Sums of squares for the gap of a 6-state chain with a matrix-product ground state

On an infinite chain with the states |0⟩, |1⟩, |2⟩, |3⟩, |4⟩, |5⟩, Ω has amplitudes ⋯A(s₁)A(s₂)⋯, where
A(0) = [[0,0,0], [0,0,1], [0,0,0]]
A(1) = [[0,0,2], [1,0,0], [0,1,0]]
A(2) = [[0,1,0], [0,0,0], [0,0,0]]
A(3) = [[0,0,0], [0,0,0], [0,0,1]]
A(4) = [[0,0,0], [0,0,1], [1,0,0]]
A(5) = [[2,0,0], [0,0,0], [0,0,0]]
In H = Σhᵢ, each h projects 2 adjacent sites on the kernel of their density matrix in Ω. Bound the bulk gap Δ.

All bounds are rounded outwards (lower ones down, upper ones up). The percentage width comes from the printed bounds.

The entries of A(s₁)A(s₂) give the 2-site states that occur in Ω:
(1,1): 2|14⟩ + |21⟩ + 4|55⟩
(1,2): 2|11⟩ + 2|52⟩
(1,3): 2|13⟩ + |20⟩ + |24⟩ + 4|51⟩
(2,1): |04⟩ + 2|15⟩ + |44⟩
(2,2): |01⟩ + |12⟩ + |41⟩
(2,3): |03⟩ + 2|11⟩ + |43⟩
(3,1): |11⟩ + |34⟩ + 2|45⟩
(3,2): |31⟩ + |42⟩
(3,3): |10⟩ + |14⟩ + |33⟩ + 2|41⟩
They span 9 of 36 dimensions. Products of length 2 span all 3×3 matrices and 3 sites have exactly 9 zero-energy states. So on any longer stretch those differ only by their end indices, and Ω is the infinite chain's only one. The range of h, split into the parts P that it does not mix, is the orthogonal complement, spanned by these vectors:
P₁: |00⟩; |02⟩; |05⟩; |22⟩; |23⟩; |25⟩; |30⟩; |32⟩; |35⟩; |40⟩; |50⟩; |53⟩; |54⟩
P₂: |01⟩ − |12⟩; |10⟩ − |33⟩; |01⟩ + |10⟩ + |33⟩ − |41⟩; |10⟩ − |14⟩ + 2|21⟩; |01⟩ + 2|14⟩ − |41⟩ − |55⟩
P₃: |03⟩ − |43⟩; |03⟩ − |11⟩ + |34⟩ + |43⟩ + |52⟩; 2|34⟩ − |45⟩
P₄: |04⟩ − |44⟩; |04⟩ − |15⟩ + |44⟩
P₅: |20⟩ − |24⟩; |13⟩ − |20⟩ − |24⟩; |13⟩ + |20⟩ + |24⟩ − |51⟩
P₆: |31⟩ − |42⟩

The transfer map E(X) = ΣA(s)XA(s)ᵀ is [[4,1,4], [1,0,2], [1,1,1]] on X₁₁,X₂₂,X₃₃ and [[0,0,2], [1,0,1], [0,2,0]] on X₁₂,X₂₃,X₃₁ (likewise transposed). From (x + 1)(x − 2)²(x² + 2x + 2)²(x² − 6x + 3) = 0 its top eigenvalue is λ = 3 + √6, with left eigenvector L = diag(1, 0.3798, 1.070) and right R = diag(1, 0.2899, 0.2899). The next in modulus is 2, so the correlation length is 0.998.

One site has density matrix [[0.0142,0,0,0,0.0142,0], [0,0.2390,0,0,0,0], [0,0,0.0375,0,0,0], [0,0,0,0.0401,0,0], [0.0142,0,0,0,0.1524,0], [0,0,0,0,0,0.5168]]. A single mode Σₓe^(ikx)(Oₓ − ⟨O⟩)Ω is orthogonal to Ω, so Δ is at most its energy f/S, where f and S are the Fourier sums over all x of ⟨O₀†HOₓ⟩ and of the connected Cₓ = ⟨O₀†Oₓ⟩. Cₓ and S come from unrounded values. The 9 best distinct bounds from the |s⟩⟨t|, with k the best multiple of π/2 or π/3 for each O:
O | ⟨O⟩ | C₀, C₁, C₂ | f | k | S | Δ ≤
|1⟩⟨1| | 0.239 | 0.182, 0.00619, 0.00485 | 0.2083 − 0.03356 cos k | 0 | 0.2036 | 0.859
|1⟩⟨2| | 0 | 0.0375, 0, 0.00252 | 0.02461 | 0 | 0.04505 | 0.547
|1⟩⟨3| | 0 | 0.0401, 0, 0.00270 | 0.03701 | 0 | 0.04819 | 0.769
|1⟩⟨4| | 0 | 0.152, 0.0147, 0.00330 | 0.1029 + 0.005228 cos k | 0 | 0.1982 | 0.546
|1⟩⟨5| | 0 | 0.517, 0, 0 | 0.3155 | 0 | 0.5450 | 0.579
|5⟩⟨1| | 0 | 0.239, 0, 0 | 0.2482 + 0.0004972 cos k | 0 | 0.2671 | 0.932
|5⟩⟨2| | 0 | 0.0375, 0, 0 | 0.02865 | 0 | 0.03746 | 0.765
|5⟩⟨4| | 0 | 0.152, 0, 0 | 0.1210 | 0 | 0.1524 | 0.794
|5⟩⟨5| | 0.517 | 0.250, 0.112, 0.0113 | 0.2332 + 0.1605 cos k | 0 | 0.4994 | 0.789
Optimizing a plane wave of one tensor B that replaces the A's on 1, 2 sites (45, 270 parameters, 0.2 s) gives Δ ≤ 0.205, 0.199 at k = 0.

Lower bounds. Let εₘ be the least nonzero level of m consecutive terms with open ends. Terms more than 1 apart commute, so their products are ≥ 0, and ‖h‖ ≤ 1. Squaring the block and adding its translates, as Knabe did, then gives Δ ≥ (mεₘ − 1)/(m − 1), which no length below makes positive. More flexibly, a semidefinite program makes Σᵢⱼhᵢhⱼ/(m − |i − j|) − γΣhᵢ/m + Y⊗1 − 1⊗Y ≥ 0 on the block, where Y acts on the excited states of m − 1 terms, within each class of strings that they connect. Over all translates Y cancels and only distant products are missing, so H² ≥ γH and Δ ≥ γ.
m | largest matrix | εₘ ≥ | unknowns in Y | γ | seconds
2 | 61 | 0.2359 | 44 | fails (≈ −0.13) | 0.2
3 | 400 | 0.1982 | 4440 | 0.181 | 50

What mattered at m = 3. Each version of that inequality is limited by a worst block state (uncertified), whose products at distance 0, 1, … add up to about the best γ, in units of its energy. With Y = 0 it has 35, 51, 14% of its energy on successive terms, whereas Y forces equal shares.
version | % of its energy in the leading parts of h | products by distance | γ
Y = 0 | P₂: 29, P₁: 29, P₄: 19, P₃: 16, the rest: 7 | 1.000, −1.205, 0.011 | none
no products beyond distance 1 | P₁: 37, P₂: 25, P₃: 18, P₆: 8, the rest: 12 | 1.0000, −0.9714 | 0.0286
full | P₁: 39, P₂: 21, P₃: 14, P₄: 12, the rest: 14 | 1.000, −0.862, 0.043 | 0.181
The best trial state puts 45, 13, 6, 19, 14, 3% of its energy in P₁, P₂, P₃, P₄, P₅, P₆.

So 0.181 ≤ Δ ≤ 0.199, a width of 9.0% of the upper bound. A ring of 5 sites has gap 0.195 (uncertified).